Chiral Rabi model with a Kerr term: fifth level of a sector

A doublet (σz = ±1, σ₊ = σ₋† = |↑⟩⟨↓|) couples to untruncated oscillators a and b. In units of a's quantum,
H = a†a + 1.5b†b + 0.5a†²a² + 0.4(aσ₊ + a†σ₋) + 0.4(b†σ₊ + bσ₋).
Enclose the fifth-lowest eigenvalue E among the states that H connects to |0,0,↓⟩ (no quanta in a, none in b).

Bounds are rounded outwards (lower ones down, upper ones up). Gaps and percentage errors come from the printed numbers.

aσ₊ annihilates |0,0,↓⟩, and b†σ₊ and a†σ₋ alternately generate |0,0,↓⟩, |0,1,↑⟩, |1,1,↓⟩, |1,2,↑⟩, |2,2,↓⟩, …. In this chain d(n) = ⟨n|H|n⟩ and β(n) = ⟨n−1|H|n⟩², counting sites from 0.
|j,j,↓⟩: d(2j) = j + 1.5j + 0.5j(j−1) = 0.5j² + 2j, β(2j) = 0.16j.
|j,j+1,↑⟩: d(2j+1) = j + 1.5(j+1) + 0.5j(j−1) = 0.5j² + 2j + 1.5, β(2j+1) = 0.16(j+1).
Thus d = 0, 1.5, 2.5, 4, 6, 7.5, 10.5, 12, … and β = 0, 0.16, 0.16, 0.32, 0.32, 0.48, 0.48, 0.64, ….

For any weight q > 0, a link can lower the energy by at most qψ(n)² + (β/q)ψ(n−1)², by a completed square. So H ≥ diag R, with R(n) = d(n) − q(n) − β(n+1)/q(n+1) and q(0) = 0. For the tail, q(2j) = 1.25j and q(2j+1) = 0.4(j+1) give
R(2j) = 0.5j² + 2j − 1.25j − 0.4 = 0.5j² + 0.75j − 0.4,
R(2j+1) = 0.5j² + 2j + 1.5 − 0.4(j+1) − 0.128 = 0.5j² + 1.6j + 0.972.
Beyond site 7, R(n) ≥ R(8) = 10.6 ≥ x = 5.865, so there the pivots of H − x, eliminated inwards by p(n) = d(n) − x − β(n+1)/p(n+1), are at least q(n). From q(8) = 5, rounding down:
p(7): 6.135 − 0.64/5 → 6.007
p(6): 4.635 − 0.64/6.007 → 4.528
p(5): 1.635 − 0.48/4.528 → 1.528
p(4): 0.135 − 0.48/1.528 → −0.18
p(3): −1.865 + 0.32/0.18 → −0.088
p(2): −3.365 + 0.32/0.088 → 0.271
p(1): −4.365 − 0.16/0.271 → −4.956
p(0): −5.865 + 0.16/4.956 → −5.833
With four negative pivots, Sylvester's law of inertia allows at most four levels below x, so E ≥ 5.865.

Cutting the chain after site 7 can only raise each level (Ritz). At x = 5.867, rounding up:
p(7): 6.133 → 6.133
p(6): 4.633 − 0.64/6.133 → 4.529
p(5): 1.633 − 0.48/4.529 → 1.528
p(4): 0.133 − 0.48/1.528 → −0.181
p(3): −1.867 + 0.32/0.181 → −0.099
p(2): −3.367 + 0.32/0.099 → −0.134
p(1): −4.367 + 0.16/0.134 → −3.172
p(0): −5.867 + 0.16/3.172 → −5.816
Five are negative, so E < 5.867.

Likewise, with more digits and enough sites to converge, for levels 1 to 6:
level | uncoupled | lower | upper
1 | 0 | −0.1039 | −0.1038
2 | 1.5 | 1.4394 | 1.4395
3 | 2.5 | 2.4582 | 2.4583
4 | 4 | 4.0406 | 4.0407
5 | 6 | 5.8665 | 5.8666
6 | 7.5 | 7.6340 | 7.6341
Levels 2 and 3 stay at least 1.01 apart.

Levels 4 to 6 have the mean spacing D ≈ 1.80. Each row is a separate certificate, whose pivots keep more digits than the worked ones.
last site kept | lower (pivots) | upper (chain cut there) | gap/D | time
4 | 5.78 | 6.16 | 0.21 | 4 ms
5 | 5.863 | 5.883 | 0.011 | 4 ms
6 | 5.8653 | 5.8669 | 8.9e-4 | 4 ms
7 | 5.8665039 | 5.8665122 | 4.6e-6 | 4 ms
8 | 5.86650799 | 5.86650817 | 1.0e-7 | 4 ms
9 | 5.8665081360 | 5.8665081364 | 2.2e-10 | 4 ms

The uncertified eigenvector's largest weights are 76.0% on |2,2,↓⟩, 15.6% on |2,3,↑⟩ and 7.8% on |1,2,↑⟩, with ⟨a†a⟩ ≈ 1.92, ⟨b†b⟩ ≈ 2.16 and ⟨σz⟩ ≈ −0.532. Second-order perturbation theory about site 4 gives 6 + 0.32/2 − 0.48/1.5 ≈ 5.840, which is too low by 1.5% of D.